Traces of powers of H for the transverse-field Ising model on a triangle

Each site has a spin ½ with Pauli matrices X, Y, Z, and a string is a product of these. From symmetries and four moments of the spectrum, bound the lowest eigenvalue E₀ of
  (a) H = 2Z₁Z₂ + 2Z₁Z₃ + 2Z₂Z₃ − X₁ − X₂ − X₃
  (b) H = −2Z₁Z₂ − 2Z₁Z₃ − 2Z₂Z₃ − 5X₁ − 5X₂ − 5X₃
  (c) H = −Z₁Z₂ − Z₁Z₃ − Z₂Z₃ − 5X₁ − 5X₂ − 3X₃

Bounds are rounded outwards (lower ones down, upper ones up). Percentages come from the rounded numbers as printed.

(a) Let τ be the trace divided by 8, which picks out the constant term. Then τ(H) = 0 and τ(H²) = 4 + 4 + 4 + 1 + 1 + 1 = 15. The commuting pairs give
  2(2Z₁Z₂)(2Z₁Z₃) = 8Z₂Z₃
  2(2Z₁Z₂)(2Z₂Z₃) = 8Z₁Z₃
  2(2Z₁Z₂)(−X₃) = −4Z₁Z₂X₃
  2(2Z₁Z₃)(2Z₂Z₃) = 8Z₁Z₂
  2(2Z₁Z₃)(−X₂) = −4Z₁X₂Z₃
  2(2Z₂Z₃)(−X₁) = −4X₁Z₂Z₃
  2(−X₁)(−X₂) = 2X₁X₂
  2(−X₁)(−X₃) = 2X₁X₃
  2(−X₂)(−X₃) = 2X₂X₃
so H² = 15 + 8Z₂Z₃ + 8Z₁Z₃ − 4Z₁Z₂X₃ + 8Z₁Z₂ − 4Z₁X₂Z₃ − 4X₁Z₂Z₃ + 2X₁X₂ + 2X₁X₃ + 2X₂X₃. Pairing equal strings, τ(H³) = 2·8 + 2·8 + 2·8 = 48 and τ(H⁴) = 15² + 8² + 8² + 4² + 8² + 4² + 4² + 2² + 2² + 2² = 477.

By Samuelson's inequality, a value taken by a fraction w of a list is within √(variance·(1/w − 1)) of its mean. With w = 1/8, E₀ ≥ −√(15·7) = −√105 ≥ −10.2470.

The same inequality holds for the spectrum of (H − 5/2)². For (H − a)², the mean is τ(H²) + a² and the variance is τ(H⁴) − τ(H²)² − 4aτ(H³) + 4a²τ(H²). Here the mean is 15 + 25/4 = 85/4 and the variance is 477 − 225 − 480 + 375 = 147. So (E₀ − 5/2)² ≤ 85/4 + √(147·7) = 85/4 + 7√21, and E₀ ≥ −4.8027.

The best mixed state proportional to (H − b)² has as its energy the lower root of τ(H²)x² − τ(H³)x − τ(H²)². From 15x² − 48x − 225 = 0, E₀ ≤ −2.5904. To do better, take the state (unnormalized, with Z = 1 on ↑):
  |↑↑↑⟩ + 3|↑↑↓⟩ + 3|↑↓↑⟩ + 3|↑↓↓⟩ + 3|↓↑↑⟩ + 3|↓↑↓⟩ + 3|↓↓↑⟩ + |↓↓↓⟩ on sites 1, 2 and 3, with ⟨X₁⟩ = ⟨X₂⟩ = ⟨X₃⟩ = 6/7, ⟨Z₁Z₂⟩ = ⟨Z₁Z₃⟩ = ⟨Z₂Z₃⟩ = −2/7
This gives ⟨H⟩ = 2·(−2/7) + 2·(−2/7) + 2·(−2/7) − 6/7 − 6/7 − 6/7 = −30/7 ≤ −4.2857.

Hence −4.8027 ≤ E₀ ≤ −4.2857, a gap of 12% of the trial energy's depth below the spectrum's mean (at 0). Numerically (uncertified) E₀ ≈ −4.2915, so the lower bound has 99% of the slack.

(b) Here τ(H²) = 4 + 4 + 4 + 25 + 25 + 25 = 87. The commuting pairs give
  2(−2Z₁Z₂)(−2Z₁Z₃) = 8Z₂Z₃
  2(−2Z₁Z₂)(−2Z₂Z₃) = 8Z₁Z₃
  2(−2Z₁Z₂)(−5X₃) = 20Z₁Z₂X₃
  2(−2Z₁Z₃)(−2Z₂Z₃) = 8Z₁Z₂
  2(−2Z₁Z₃)(−5X₂) = 20Z₁X₂Z₃
  2(−2Z₂Z₃)(−5X₁) = 20X₁Z₂Z₃
  2(−5X₁)(−5X₂) = 50X₁X₂
  2(−5X₁)(−5X₃) = 50X₁X₃
  2(−5X₂)(−5X₃) = 50X₂X₃
so H² = 87 + 8Z₂Z₃ + 8Z₁Z₃ + 20Z₁Z₂X₃ + 8Z₁Z₂ + 20Z₁X₂Z₃ + 20X₁Z₂Z₃ + 50X₁X₂ + 50X₁X₃ + 50X₂X₃. Pairing equal strings, τ(H³) = −2·8 − 2·8 − 2·8 = −48 and τ(H⁴) = 87² + 8² + 8² + 20² + 8² + 20² + 20² + 50² + 50² + 50² = 16461.

With w = 1/8, E₀ ≥ −√(87·7) = −√609 ≥ −24.6780.

The same inequality holds for the spectrum of (H − 9/2)². Here the mean is 87 + 81/4 = 429/4 and the variance is 16461 − 7569 + 864 + 7047 = 16803. So (E₀ − 9/2)² ≤ 429/4 + √(16803·7) = 429/4 + 3√13069, and E₀ ≥ −16.7182.

From 87x² + 48x − 7569 = 0, E₀ ≤ −9.6073. To do better, take the state:
  3|↑↑↑⟩ + 2|↑↑↓⟩ + 2|↑↓↑⟩ + 2|↑↓↓⟩ + 2|↓↑↑⟩ + 2|↓↑↓⟩ + 2|↓↓↑⟩ + 3|↓↓↓⟩ on sites 1, 2 and 3, with ⟨X₁⟩ = ⟨X₂⟩ = ⟨X₃⟩ = 20/21, ⟨Z₁Z₂⟩ = ⟨Z₁Z₃⟩ = ⟨Z₂Z₃⟩ = 5/21
This gives ⟨H⟩ = −2·(5/21) − 2·(5/21) − 2·(5/21) − 5·(20/21) − 5·(20/21) − 5·(20/21) = −110/7 ≤ −15.7142.

Hence −16.7182 ≤ E₀ ≤ −15.7142, a gap of 6.4% of the trial energy's depth below the spectrum's mean (at 0). Numerically E₀ ≈ −15.7178, so the lower bound has over 99% of the slack.

(c) Here τ(H²) = 1 + 1 + 1 + 25 + 25 + 9 = 62. The commuting pairs give
  2(−Z₁Z₂)(−Z₁Z₃) = 2Z₂Z₃
  2(−Z₁Z₂)(−Z₂Z₃) = 2Z₁Z₃
  2(−Z₁Z₂)(−3X₃) = 6Z₁Z₂X₃
  2(−Z₁Z₃)(−Z₂Z₃) = 2Z₁Z₂
  2(−Z₁Z₃)(−5X₂) = 10Z₁X₂Z₃
  2(−Z₂Z₃)(−5X₁) = 10X₁Z₂Z₃
  2(−5X₁)(−5X₂) = 50X₁X₂
  2(−5X₁)(−3X₃) = 30X₁X₃
  2(−5X₂)(−3X₃) = 30X₂X₃
so H² = 62 + 2Z₂Z₃ + 2Z₁Z₃ + 6Z₁Z₂X₃ + 2Z₁Z₂ + 10Z₁X₂Z₃ + 10X₁Z₂Z₃ + 50X₁X₂ + 30X₁X₃ + 30X₂X₃. Pairing equal strings, τ(H³) = −2 − 2 − 2 = −6 and τ(H⁴) = 62² + 2² + 2² + 6² + 2² + 10² + 10² + 50² + 30² + 30² = 8392.

With w = 1/8, E₀ ≥ −√(62·7) = −√434 ≥ −20.8327.

The same inequality holds for the spectrum of (H − 4)². Here the mean is 62 + 16 = 78 and the variance is 8392 − 3844 + 96 + 3968 = 8612. So (E₀ − 4)² ≤ 78 + √(8612·7) = 78 + 2√15071, and E₀ ≥ −13.9869.

From 62x² + 6x − 3844 = 0, E₀ ≤ −7.9225. To do better, take the state:
  4|↑↑↑⟩ + 3|↑↑↓⟩ + 3|↑↓↑⟩ + 3|↑↓↓⟩ + 3|↓↑↑⟩ + 3|↓↑↓⟩ + 3|↓↓↑⟩ + 4|↓↓↓⟩ on sites 1, 2 and 3, with ⟨X₁⟩ = ⟨X₂⟩ = ⟨X₃⟩ = 42/43, ⟨Z₁Z₂⟩ = ⟨Z₁Z₃⟩ = ⟨Z₂Z₃⟩ = 7/43
This gives ⟨H⟩ = −7/43 − 7/43 − 7/43 − 5·(42/43) − 5·(42/43) − 3·(42/43) = −567/43 ≤ −13.1860.

Hence −13.9869 ≤ E₀ ≤ −13.1860, a gap of 6.1% of the trial energy's depth below the spectrum's mean (at 0). Numerically E₀ ≈ −13.1954, so the lower bound has 99% of the slack.